A particle in a polyiamond of 46 triangles

·· ·· ·· ▲A ·· ▲B ·· ▲C ▼D ·· ··
·· ·· ▲E ▼F ▲G ▼H ▲I ▼J ▲K ·· ··
▼L ▲M ▼N ▲O ▼P ▲Q ▼R ▲S ▼T ▲U ··
▲V ▼W ▲X ▼Y ▲Z ▼a ▲b ▼c ▲d ▼e ▲f
▼g ▲h ▼i ▲j ▼k ▲l ▼m ▲n ▼o ·· ··
·· ·· ·· ▼p ▲q ▼r ▲s ▼t ·· ·· ··

These equilateral triangles of side 1 are joined along their common edges. Bound the lowest eigenvalue λ₁ of the continuum −∇² with hard walls. How much must be known about the higher levels?

Bounds are rounded outwards (lower ones down, upper ones up), and the tabulated levels μ are rounded down and Ritz values up. Gaps come from the printed bounds.

The area is 23√3/2, so Faber–Krahn gives λ₁ ≥ 0.9121. Along the three lattice directions, chord lengths ℓ are at most (6, 6, 5) in Z and a; (6, 5, 5) in Q, Y, b and k; (5, 5, 5) in O, P, l and m. Each chord costs at least π²/ℓ², |∇ψ|² is 2/3 of the three squared derivatives' sum, and no triangle, listed or not, has a smaller Σ1/ℓ² than the first, so λ₁ ≥ (2π²/3)(1/36 + 1/36 + 1/25) ≥ 0.6287.

Crouzeix–Raviart functions are linear on each triangle and match only at edge midpoints. Their lowest level μ obeys μu = 16u − 4s, where s sums u over the other edges of an edge's two triangles. By Collatz–Wielandt, the largest s/u for any positive u on the 58 inner edges bounds μ from below:

edge | u | s | s/u ≤
AF | 20 | 27 + 46 = 73 | 3.650
BH | 28 | 53 + 52 = 105 | 3.750
CD | 6 | 20 | 3.334
CJ | 20 | 6 + 44 + 25 = 75 | 3.750
EF | 27 | 20 + 36 + 46 = 102 | 3.778
EN | 36 | 27 + 43 + 65 = 135 | 3.750
FG | 46 | 20 + 27 + 53 + 73 = 173 | 3.761
GH | 53 | 28 + 46 + 73 + 52 = 199 | 3.755
GP | 73 | 46 + 53 + 83 + 92 = 274 | 3.754
HI | 52 | 28 + 53 + 44 + 69 = 194 | 3.731
IJ | 44 | 20 + 52 + 69 + 25 = 166 | 3.773
IR | 69 | 52 + 44 + 89 + 75 = 260 | 3.769
JK | 25 | 20 + 44 + 29 = 93 | 3.720
KT | 29 | 25 + 54 + 28 = 107 | 3.690
LM | 22 | 43 + 39 = 82 | 3.728
MN | 43 | 36 + 22 + 39 + 65 = 162 | 3.768
MW | 39 | 22 + 43 + 27 + 52 = 144 | 3.693
NO | 65 | 36 + 43 + 83 + 83 = 245 | 3.770
OP | 83 | 73 + 65 + 83 + 92 = 313 | 3.772
OY | 83 | 65 + 83 + 74 + 90 = 312 | 3.760
PQ | 92 | 73 + 83 + 89 + 99 = 344 | 3.740
QR | 89 | 69 + 92 + 99 + 75 = 335 | 3.765
Qa | 99 | 92 + 89 + 98 + 95 = 374 | 3.778
RS | 75 | 69 + 89 + 54 + 71 = 283 | 3.774
ST | 54 | 29 + 75 + 71 + 28 = 203 | 3.760
Sc | 71 | 75 + 54 + 81 + 58 = 268 | 3.775
TU | 28 | 29 + 54 + 21 = 104 | 3.715
Ue | 21 | 28 + 34 + 15 = 77 | 3.667
VW | 27 | 39 + 11 + 52 = 102 | 3.778
Vg | 11 | 27 + 11 = 38 | 3.455
WX | 52 | 39 + 27 + 74 + 54 = 194 | 3.731
XY | 74 | 83 + 52 + 54 + 90 = 279 | 3.771
Xi | 54 | 52 + 74 + 30 + 48 = 204 | 3.778
YZ | 90 | 83 + 74 + 98 + 85 = 340 | 3.778
Za | 98 | 99 + 90 + 85 + 95 = 369 | 3.766
Zk | 85 | 90 + 98 + 63 + 70 = 321 | 3.777
ab | 95 | 99 + 98 + 81 + 79 = 357 | 3.758
bc | 81 | 71 + 95 + 79 + 58 = 303 | 3.741
bm | 79 | 95 + 81 + 67 + 54 = 297 | 3.760
cd | 58 | 71 + 81 + 34 + 33 = 219 | 3.776
de | 34 | 21 + 58 + 33 + 15 = 127 | 3.736
do | 33 | 58 + 34 + 30 = 122 | 3.697
ef | 15 | 21 + 34 = 55 | 3.667
gh | 11 | 11 + 30 = 41 | 3.728
hi | 30 | 54 + 11 + 48 = 113 | 3.767
ij | 48 | 54 + 30 + 63 + 34 = 181 | 3.771
jk | 63 | 85 + 48 + 34 + 70 = 237 | 3.762
jp | 34 | 48 + 63 + 16 = 127 | 3.736
kl | 70 | 85 + 63 + 67 + 49 = 264 | 3.772
lm | 67 | 79 + 70 + 49 + 54 = 252 | 3.762
lr | 49 | 70 + 67 + 24 + 23 = 184 | 3.756
mn | 54 | 79 + 67 + 30 + 26 = 202 | 3.741
no | 30 | 33 + 54 + 26 = 113 | 3.767
nt | 26 | 54 + 30 + 13 = 97 | 3.731
pq | 16 | 34 + 24 = 58 | 3.625
qr | 24 | 49 + 16 + 23 = 88 | 3.667
rs | 23 | 49 + 24 + 13 = 86 | 3.740
st | 13 | 26 + 23 = 49 | 3.770

So μ ≥ 16 − 4×34/9 = 8/9, from EF, Qa, VW, Xi and YZ. Liu's bound 1/λ₁ ≤ 1/μ + (0.1893h)² allows for what such functions miss on triangles of side h. With h = 1 it gives λ₁ ≥ 0.8614. From above, take a continuous piecewise linear ψ with these values on the lattice with h = 1/2, where dots lie on the wall:

                 ·       ·       ·   ·   ·
               ·   ·   ·   ·   ·   0   ·
             ·   2   ·   3   ·   2   ·
           ·   4   6   8   7   6   4   ·
 ·   ·   ·   6  10  12  13  12   9   5   ·
   ·   2   7  12  15  17  17  14  10   5   ·
     ·   6  11  16  19  20  18  14   9   4   ·
   ·   4   9  14  18  20  19  16  11   6   2   ·
 ·   2   6  10  15  18  18  16  12   6   ·   ·   ·
   ·   2   5   9  13  15  14  11   6   ·
     ·   ·   ·   6   9  10   9   5   ·
               ·   4   5   5   3   ·
                 ·   ·   ·   ·   ·

With Σψ² = 8544 and Σψψ′ = 23912 over neighbouring pairs, λ₁ ≤ 32(25632 − 23912)/(25632 + 23912) ≤ 1.111. On finer meshes, the same two methods give:

h | edges | μ | lower | upper | gap/upper | time
1/2 | 254 | 1.0204 | 1.011 | 1.103 | 8.3% | 8 ms
1/4 | 1060 | 1.042 | 1.039 | 1.072 | 3.1% | 20 ms
1/8 | 4328 | 1.050 | 1.049 | 1.062 | 1.2% | 70 ms
1/16 | 17488 | 1.0536 | 1.0534 | 1.0580 | 0.43% | 0.9 s (also bounding λ₂ to λ₅)

The finest mesh also proves λ₂ ≥ ρ = 2.52. For a normalized trial state u of energy Λ < ρ and a field σ with div σ = −Λu, let η² = ∫|σ − ∇u|². Lehmann–Goerisch gives 1/λ₁ ≤ 1/Λ + ρη²/(Λ²(ρ − Λ)).

degree | triangles | η² | lower | upper Λ | gap/upper | time
2 | 184 | 0.0080 | 1.047 | 1.0614 | 1.4% | 10 ms
4 | 184 | 0.00192 | 1.0535 | 1.05688 | 0.32% | 20 ms
2 | 324, graded | 0.00111 | 1.0547 | 1.0567 | 0.19% | 20 ms
4 | 464, graded | 9.2×10⁻⁶ | 1.055666 | 1.0556828 | 0.0016% | 60 ms

Keep degree 4 without grading, whose lowest Ritz values are 1.0569, 2.531, 2.770 and 4.391. With n states, ρ must bound level n + 1 and exceed the n-th of these.

n | source of ρ | ρ | λ₁ ≥ | gap/1.0569
1 | two equal discs (Krahn–Szegő) | 1.82 | 1.0523 | 0.44%
1 | h = 1/2 | 2.38 | 1.0534 | 0.33%
1 | h = 1/4 | 2.48 | 1.0535 | 0.32%
1 | h = 1/16 | 2.52 | 1.0535 | 0.32%
2 | h = 1/16 | 2.75 | 1.0537 | 0.30%
4 | h = 1/16 | 4.94 | 1.0544 | 0.24%